Building the Kantorovich potential of three atoms on 13 sites of a simple cubic lattice

A finite lattice model has three atoms, at most one per site. The sites are A (0,0,0), B (0,0,1), C (1,0,1), D (2,0,1), E (1,1,1), F (0,0,2), G (1,0,2), H (2,0,2), J (0,1,2), K (1,1,2), L (2,1,2), M (1,0,3), P (1,1,3). The soft-core pair energy 100/(1 + r⁶/27) is rounded to w = 96, 77, 50, 30, 18, 11, 5, 4, 3, 2 at squared distances r² = 1, 2, 3, 4, 5, 6, 8, 9, 10, 11. The mean occupations are ρ = A 0.2, B 0.1, C 0.2, D 0.3, E 0.1, F 0.25, G 0.35, H 0.25, J 0.1, K 0.25, L 0.35, M 0.2, P 0.35. A plan is a mixture of configurations (lists of occupied sites) with these means, and V is the least mean repulsion of any plan. No quantum state with these occupations has less.

The pair energies are
   B  C  D  E  F  G  H  J  K  L  M  P
A 96 77 18 50 30 18  5 18 11  4  3  2
B    96 30 77 96 77 18 77 50 11 18 11
C       96 96 77 96 77 50 77 50 30 18
D          77 18 77 96 11 50 77 18 11
E             50 77 50 77 96 77 18 30
F                96 30 96 77 18 77 50
G                   96 77 96 77 96 77
H                      18 77 96 77 50
J                         96 30 50 77
K                            96 77 96
L                               50 77
M                                  96

Given any potential u on the sites, call a configuration's repulsion minus its sum of u its net energy. If c is the lowest of the 286 net energies, averaging gives V ≥ c + Σ u_i ρ_i. Start from the potential of ρ less the one unit of charge nearest the site (its own first), rounded: u = A 18, B 60, C 113, D 75, E 107, F 82, G 152, H 109, J 80, K 140, L 103, M 88, P 83. The lowest is AGK, with c = 125 − 18 − 152 − 140 = −185, so V ≥ −185 + 292.05 = 107.05.

If every lowest configuration has at most k atoms in a set S, but ρ(S) > k, raising u on S by δ gains δ(ρ(S) − k), until a fuller configuration ties. Each step scans many sets for an S with a large gain. It lists the configurations that are lowest, then one that ties with them soonest and its present net energy.
1. S = DEFJLP has ρ = 1.45 but gets none from AGK. DFP has 3 there, at 79 − 75 − 82 − 83 = −161, so δ = 24/3 = 8. Now u = (18, 60, 113, 83, 115, 90, 152, 109, 88, 140, 111, 88, 91), c = −185, V ≥ 118.65.
2. S = FGHJKLMP has ρ = 2.1 but gets 2 from AGK, DFP, EHP. GJL has 3 there, at 184 − 152 − 88 − 111 = −167, so δ = 18. Now u = (18, 60, 113, 83, 115, 108, 170, 127, 106, 158, 129, 106, 109), c = −221, V ≥ 120.45.
3. S = BCDGHM has ρ = 1.4 but gets 1 from AGK, DFP, EHP, GJL. CLM has 2 there, at 130 − 113 − 129 − 106 = −218, so δ = 3. Now u = (18, 63, 116, 86, 115, 108, 173, 130, 106, 158, 129, 109, 109), c = −224, V ≥ 121.65.
4. S = DGHKLMP has ρ = 2.05 but gets 2 from AGK, CLM, DFP, EHP, GJL. DKM has 3 there, at 145 − 86 − 158 − 109 = −208, so δ = 16. Now u = (18, 63, 116, 102, 115, 108, 189, 146, 106, 174, 145, 125, 125), c = −256, V ≥ 122.45.
5. S = CDGH has ρ = 1.1 but gets 1 from AGK, CLM, DFP, DKM, EHP, GJL. DGP has 2 there, at 165 − 102 − 189 − 125 = −251, so δ = 5. Now u = (18, 63, 121, 107, 115, 108, 194, 151, 106, 174, 145, 125, 125), c = −261, V ≥ 122.95.
6. S = ABDHL has ρ = 1.2 but gets 1 from AGK, CLM, DFP, DGP, DKM, EHP, GJL. BHP has 2 there, at 79 − 63 − 151 − 125 = −260, so δ = 1. Now u = (19, 64, 121, 108, 115, 108, 194, 152, 106, 174, 146, 125, 125), c = −262, V ≥ 123.15.
7. S = ABDEL has ρ = 1.05 but gets 1 from AGK, BHP, CLM, DFP, DGP, DKM, EHP, FHL, GJL. AGL has 2 there, at 99 − 19 − 194 − 146 = −260, so δ = 2. Now u = (21, 66, 121, 110, 117, 108, 194, 152, 106, 174, 148, 125, 125), c = −264, V ≥ 123.25.
8. S = ACDHJ has ρ = 1.05 but gets 1 from AGK, AGL, BHP, CLM, DFP, DGP, DKM, EHP, FHL, GJL. DJM has 2 there, at 79 − 110 − 106 − 125 = −262, so δ = 2. Now u = (23, 66, 123, 112, 117, 108, 194, 154, 108, 174, 148, 125, 125), c = −266, V ≥ 123.35.

No set is short now, yet the lowest configurations still can't be mixed into ρ. Maximizing over all potentials at once, a linear program, gives u = (23, 80, 138, 121, 131, 108, 192, 149, 108, 168, 142, 108, 108), c = −258 and V ≥ 124.95. Its lowest configurations do yield a plan, which attains that bound:
probability | configuration | repulsion | sum of u
0.2 | AGK | 18 + 11 + 96 = 125 | 383
0.2 | CLM | 50 + 30 + 50 = 130 | 388
0.15 | DFP | 18 + 11 + 50 = 79 | 337
0.1 | BHP | 18 + 11 + 50 = 79 | 337
0.1 | DFL | 18 + 77 + 18 = 113 | 371
0.1 | EHP | 50 + 30 + 50 = 130 | 388
0.05 | DGK | 77 + 50 + 96 = 223 | 481
0.05 | GHJ | 96 + 77 + 18 = 191 | 449
0.05 | GJL | 77 + 77 + 30 = 184 | 442
Hence V = 0.2·125 + 0.2·130 + 0.15·79 + 0.1·79 + 0.1·113 + 0.1·130 + 0.05·223 + 0.05·191 + 0.05·184 = 124.95, which is 119.3 below the mean field, Σ_{i<j} w_ij ρ_i ρ_j ≈ 244.25. Relative to that 119.3, the gap was 15% initially, 3.8% after step 2, 2.1% after step 4, 1.5% after step 6 and 1.3% after step 8.

Other starting points would have given:
trial potential | u, rounded | lowest | V ≥ | gap
zero | 0, 0, 0, 0, 0, 0, 0, 0, 0, 0, 0, 0, 0 | ADP | 31 | 79%
the Hartree potential Σ_{j≠i} w_ij ρ_j | 58, 142, 190, 137, 185, 151, 214, 181, 159, 212, 162, 163, 141 | CEM | 94.85 | 25%
the Fermi–Amaldi potential, 2/3 of Σ_{j≠i} w_ij ρ_j | 38, 95, 126, 91, 123, 100, 143, 120, 106, 141, 108, 109, 94 | BLM | 92.3 | 27%